Borromean windows of AABC and its parts, in soft-core wells

Particles move in the three-dimensional continuum at zero total momentum, with H = Σkᵢpᵢ² + gΣxᵢⱼ v(rᵢⱼ), p = −i∇ and v(r) = 6 exp(−(r/0.4)²) − exp(−r²). Here k = ħ²/2m is 1/10 for A, 1/4 for B and 1 for C, and x is 0.29 for AA, 1 for AB, 3.1 for AC and 3.6 for BC. Like particles are bosons. For AAB, AAC, ABC and AABC, numbered as written, bound the critical g above which H has negative spectrum. Which can be bound while none of their parts is?

Bounds are rounded outwards (lower ones down, upper ones up), which can only narrow a proved window. The table's ratios come from the printed bounds, and are also rounded outwards.

Counting nodes at zero energy shows that p² + gv first binds at g₀ ∈ [4.928, 4.9281]. So a pair binds at g₀(kᵢ + kⱼ)/x, which is in [3.398, 3.399] for AA, [1.724, 1.725] for AB, [1.748, 1.749] for AC and [1.711, 1.712] for BC.
If the kinetic energy T is at least Σaᵢⱼpᵢⱼ², with each pᵢⱼ conjugate to rᵢⱼ, then H ≥ 0 for g ≤ g₀ min(a/x). The naive shares (kᵢ + kⱼ)/(number of bodies − 1) drop each pair's overall motion, and Hall and Post's (kᵢ + kⱼ)(mᵢ + mⱼ)/Σm do not. Better still, take a simplex with squared edges Dᵢⱼ, put (Dⱼₗ − Dᵢₗ)/2Dᵢⱼ of each spectator's pₗ into pᵢⱼ, match T whenever pᵢ = −pⱼ and the rest vanish, and tune D until a is nearly proportional to x. Shares and their equations are exact rationals, used unrounded, and decimals of a/x are rounded down. In the other direction, a trial state has negative energy above g = ⟨T⟩/⟨−Σxv⟩.

AAB. For AA and AB, the naive a/x = (10/29, 7/40) gives 0.862, and Hall and Post's (0.5747, 0.2041) gives 1.005. Edges D₁₂ = 31 and D₁₃ = 32 give p₁₂ = (p₁ − p₂)/2 and p₁₃ = (p₁ − p₃)/2 + (1/64)p₂. Matching needs
a₁₂ + 0.4692 a₁₃ ≈ 0.2
(1/4) a₁₂ + 1.2659 a₁₃ ≈ 0.35
so T ≈ 0.07744 p₁₂² + 0.2612 (p₁₃² + p₂₃²). Now a/x ≥ (0.2670, 0.2611), and nothing binds up to 1.286.

AAC. For AA and AC, the naive a/x = (10/29, 0.1774) gives 0.874, and Hall and Post's (0.6568, 0.1858) gives 0.915. Edges D₁₂ = 9 and D₁₃ = 15 give p₁₂ = (p₁ − p₂)/2 and p₁₃ = (p₁ − p₃)/2 + (1/5)p₂. Matching needs
a₁₂ + (9/50) a₁₃ = 1/5
(1/4) a₁₂ + (149/100) a₁₃ = 11/10
so T = (20/289) p₁₂² + (210/289) (p₁₃² + p₂₃²). Now a/x ≥ (0.2386, 0.2344), and nothing binds up to 1.155.

ABC. For AB, AC and BC, the naive a/x = (7/40, 0.1774, 0.1736) gives 0.855, and Hall and Post's (0.3266, 0.2602, 0.1157) gives only 0.570. Edges D₁₂ = 34, D₁₃ = 56 and D₂₃ = 61 give p₁₂ = (p₁ − p₂)/2 + (5/68)p₃, p₁₃ = (p₁ − p₃)/2 + (27/112)p₂ and p₂₃ = (p₂ − p₃)/2 + (11/61)p₁. Matching needs
a₁₂ + 0.0670 a₁₃ + 0.1022 a₂₃ ≈ 0.35
0.1819 a₁₂ + a₁₃ + 0.4628 a₂₃ ≈ 1.1
0.3289 a₁₂ + 0.5492 a₁₃ + a₂₃ ≈ 1.25
so T ≈ 0.2222 p₁₂² + 0.6903 p₁₃² + 0.7978 p₂₃². Now a/x ≥ (0.2221, 0.2226, 0.2216), and nothing binds up to 1.092.

AABC. For AA, AB, AC and BC, the naive a/x = (0.2298, 0.1166, 0.1182, 0.1157) gives 0.570, and Hall and Post's (16/29, 0.1960, 0.1561, 0.06944) gives only 0.342. Edges D₁₂ = 27, D₁₃ = 31, D₁₄ = 47 and D₃₄ = 51 give p₁₂ = (p₁ − p₂)/2, p₁₃ = (p₁ − p₃)/2 + (2/31)(p₂ + p₄), p₁₄ = (p₁ − p₄)/2 + (10/47)(p₂ + p₃) and p₃₄ = (p₃ − p₄)/2 + (8/51)(p₁ + p₂). Matching needs
a₁₂ + 0.3793 a₁₃ + 0.1650 a₁₄ ≈ 0.2
(1/4) a₁₂ + 1.3187 a₁₃ + 0.0825 a₁₄ + 0.1177 a₃₄ ≈ 0.35
(1/4) a₁₂ + 0.1896 a₁₃ + 1.5080 a₁₄ + 0.4315 a₃₄ ≈ 1.1
0.6374 a₁₃ + 1.0161 a₁₄ + a₃₄ ≈ 1.25
so T ≈ 0.04911 p₁₂² + 0.1689 (p₁₃² + p₂₃²) + 0.5262 (p₁₄² + p₂₄²) + 0.6077 p₃₄². Now a/x ≥ (0.1693, 0.1689, 0.1697, 0.1688), and nothing binds up to 0.831.

Sums of correlated Gaussians (their number and time in brackets) give upper bounds. The last column is the critical g relative to the g at which one of the cluster's pairs first binds, so it is at most 1.
cluster | critical g ≥ | ≤, small basis | ≤, large basis | ratio
AAB | 1.286 | 1.568 (8, 0.1 s) | 1.548 (32, 0.8 s) | [0.745, 0.898]
AAC | 1.155 | 1.430 (8, 0.09 s) | 1.413 (32, 0.9 s) | [0.660, 0.809]
ABC | 1.092 | 1.380 (8, 0.07 s) | 1.343 (32, 0.5 s) | [0.637, 0.785]
AABC | 0.831 | 1.122 (10, 0.2 s) | 1.104 (48, 3.8 s) | [0.485, 0.646]
AAB is bound with no bound part for 1.548 < g ≤ 1.724. AAC is bound with no bound part for 1.413 < g ≤ 1.748. ABC is bound with no bound part for 1.343 < g ≤ 1.711. AABC has negative spectrum before any pair does, but ABC is only excluded up to 1.092, so which of them binds first is undecided.